33 electrons in a three-dimensional parabolic dot

N = 33 electrons have H = Σ½(pᵢ² + rᵢ²) + ΣV(rᵢⱼ) on ℝ³, in oscillator units, with V = 2/r for each of 528 pair distances r. This is Hooke's atom with ω = 1/4 in atomic units. E is the ground-state energy.

Bounds are rounded outwards (lower ones down, upper ones up), and the constants in the Onsager bound in the safe direction. Gaps come from the printed numbers.

Filling shells gives 2 × 1.5 + 6 × 2.5 + 12 × 3.5 + 13 × 4.5 = 118.5 for V = 0, of which 117 is internal. Keeping fractions x of the internal kinetic energy and y of the trap leaves 117√(xy).

Tangent: convexity in r² gives 1/r ≥ 3/(2 × 4.3) − r²/(2 × 4.3³). Over 528 pairs that uses 33 × 2/4.3³ = 0.83012 of the trap, so E ≥ 1.5 + 117√0.16988 + 1584/4.3, at least 418.09.

Pairs: give them 0.4 of the kinetic energy and 0.91 of the trap, as 0.8p²/33 + 0.91r²/66 + 2/r each. Its levels are certified to be at least 0.7513 if even and 0.7541 if odd, and the Young diagram [2¹⁶,1] allows the most even pairs, (528 − 240)/2 = 144. So E ≥ 1.5 + 117√(0.6 × 0.09) + 144 × 0.7513 + 384 × 0.7541 ≥ 426.44. Giving them everything, as Hall and Post do, yields 424.44.

Onsager: centre a countercharge 33 on the centre of mass, ρ = 0, filling a ball of radius 4.25. Its potential is at least 49.5(1 − ρ²/54.1875)/4.25, and its self-energy is 653.4/4.25. Spreading each electron in a ball of radius 4.25/∛33 costs at most 0.9∛33/4.25. As field energy is positive, ΣV + 0.85976 × ½Σρᵢ² ≥ 2 × (230.611 − 22.416) up to rounding, so E ≥ 1.5 + 117√0.14024 + 416.390, at least 461.70.

From above, average the C(20, 13) determinants of least quanta at internal frequency Ω. By relative quanta q, with 1/r in units of √(Ω/2π):
q | pairs | ⟨1/r⟩ | product
0 | 25383/608 | 2 | 83.4967
1 | 115677/608 | 4/3 | 253.6776
2 | 19953/304 | 7/6 | 76.5740
3 | 46635/304 | 1 | 153.4046
4 | 19215/608 | 11/12 | 28.9700
5 | 25389/608 | 5/6 | 34.7985
6 | 273/76 | 25/32 | 2.8063
The sum is 633.7277, so the energy is 1.5 + 58.5(Ω + 1/Ω) + 505.6415√Ω, and Ω = 0.35 gives E ≤ 488.26.

Relative to the shift 488.26 − 118.5, the gaps are 19% for the tangent, 17% for pairs and 7.2% for Onsager, so 461.70 ≤ E ≤ 488.26.

For other N:
N | free | tangent point | tangent bound | radius | Onsager | Ω | upper
16 | 46 | 3.5 | 126.76 | 3.45 | 134.93 | 0.43 | 146.04
32 | 114 | 4.25 | 397.49 | 4.2 | 438.32 | 0.35 | 463.95
34 | 123 | 4.3 | 439.11 | 4.3 | 485.52 | 0.34 | 513.03
66 | 293 | 5.3 | 1313.79 | 5.25 | 1489.90 | 0.28 | 1549.32